Driven two-photon Jaynes–Cummings model with a Kerr term: third level of a sector

A doublet (σz = ±1, σ₊ = σ₋† = |↑⟩⟨↓|) couples to an untruncated oscillator a. In units of a's quantum,
H = a†a + 0.25σz + 0.25a†²a² + 0.3(a²σ₊ + a†²σ₋) + 0.25(σ₊ + σ₋).
Enclose the third-lowest eigenvalue E among the states that H connects to |0,↓⟩ (no quanta).

Bounds are rounded outwards (lower ones down, upper ones up). Gaps and percentage errors come from the printed numbers.

a²σ₊ annihilates |0,↓⟩, and σ₊ and a†²σ₋ alternately generate |0,↓⟩, |0,↑⟩, |2,↓⟩, |2,↑⟩, |4,↓⟩, …. In this chain d(n) = ⟨n|H|n⟩ and β(n) = ⟨n−1|H|n⟩², counting sites from 0.
|2j,↓⟩: d(2j) = 2j − 0.25 + 0.25(2j)(2j−1) = j² + 1.5j − 0.25, β(2j) = 0.09(2j)(2j−1).
|2j,↑⟩: d(2j+1) = 2j + 0.25 + 0.25(2j)(2j−1) = j² + 1.5j + 0.25, β(2j+1) = 0.0625.
Thus d = −0.25, 0.25, 2.25, 2.75, 6.75, 7.25, 13.25, 13.75, … and β = 0, 0.0625, 0.18, 0.0625, 1.08, 0.0625, 2.7, 0.0625, ….

For any weight q > 0, a link can lower the energy by at most qψ(n)² + (β/q)ψ(n−1)², by a completed square. So H ≥ diag R, with R(n) = d(n) − q(n) − β(n+1)/q(n+1) and q(0) = 0. For the tail, q(2j) = 2j and q(2j+1) = 0.25 give
R(2j) = j² + 1.5j − 0.25 − 2j − 0.25 = j² − 0.5j − 0.5,
R(2j+1) = j² + 1.5j + 0.25 − 0.25 − 0.09(2j+1) = j² + 1.32j − 0.09.
Beyond site 5, R(n) ≥ R(6) = 7 ≥ x = 2.165, so there the pivots of H − x, eliminated inwards by p(n) = d(n) − x − β(n+1)/p(n+1), are at least q(n). From q(6) = 6, rounding down:
p(5): 5.085 − 2.7/6 → 4.635
p(4): 4.585 − 0.0625/4.635 → 4.571
p(3): 0.585 − 1.08/4.571 → 0.348
p(2): 0.085 − 0.0625/0.348 → −0.095
p(1): −1.915 + 0.18/0.095 → −0.021
p(0): −2.415 + 0.0625/0.021 → 0.561
With two negative pivots, Sylvester's law of inertia allows at most two levels below x, so E ≥ 2.165.

Cutting the chain after site 5 can only raise each level (Ritz). At x = 2.167, rounding up:
p(5): 5.083 → 5.083
p(4): 4.583 − 0.0625/5.083 → 4.571
p(3): 0.583 − 1.08/4.571 → 0.347
p(2): 0.083 − 0.0625/0.347 → −0.097
p(1): −1.917 + 0.18/0.097 → −0.061
p(0): −2.417 + 0.0625/0.061 → −1.392
Three are negative, so E < 2.167.

Likewise, with more digits and enough sites to converge, for levels 1 to 4:
level | uncoupled | lower | upper
1 | −0.25 | −0.3647 | −0.3646
2 | 0.25 | 0.2762 | 0.2763
3 | 2.25 | 2.1656 | 2.1657
4 | 2.75 | 2.6672 | 2.6673
Levels 3 and 4 stay at least 0.501 apart.

Levels 2 to 4 have the mean spacing D ≈ 1.20. Each row is a separate certificate, whose pivots keep more digits than the worked ones.
last site kept | lower (pivots) | upper (chain cut there) | gap/D | time
2 | 2.09 | 2.34 | 0.21 | 3 ms
3 | 2.154 | 2.224 | 0.058 | 3 ms
4 | 2.1614 | 2.1659 | 0.0038 | 2 ms
5 | 2.165673 | 2.165694 | 1.8e-5 | 3 ms
6 | 2.16568332 | 2.16568358 | 2.2e-7 | 2 ms
7 | 2.1656835660 | 2.1656835664 | 3.3e-10 | 3 ms

The uncertified eigenvector's largest weights are 62.8% on |2,↓⟩, 32.4% on |2,↑⟩ and 3.2% on |0,↑⟩, with ⟨a†a⟩ ≈ 1.97 and ⟨σz⟩ ≈ −0.289. Second-order perturbation theory about site 2 gives 2.25 + 0.18/2 − 0.0625/0.5 ≈ 2.215, which is too high by 4.1% of D.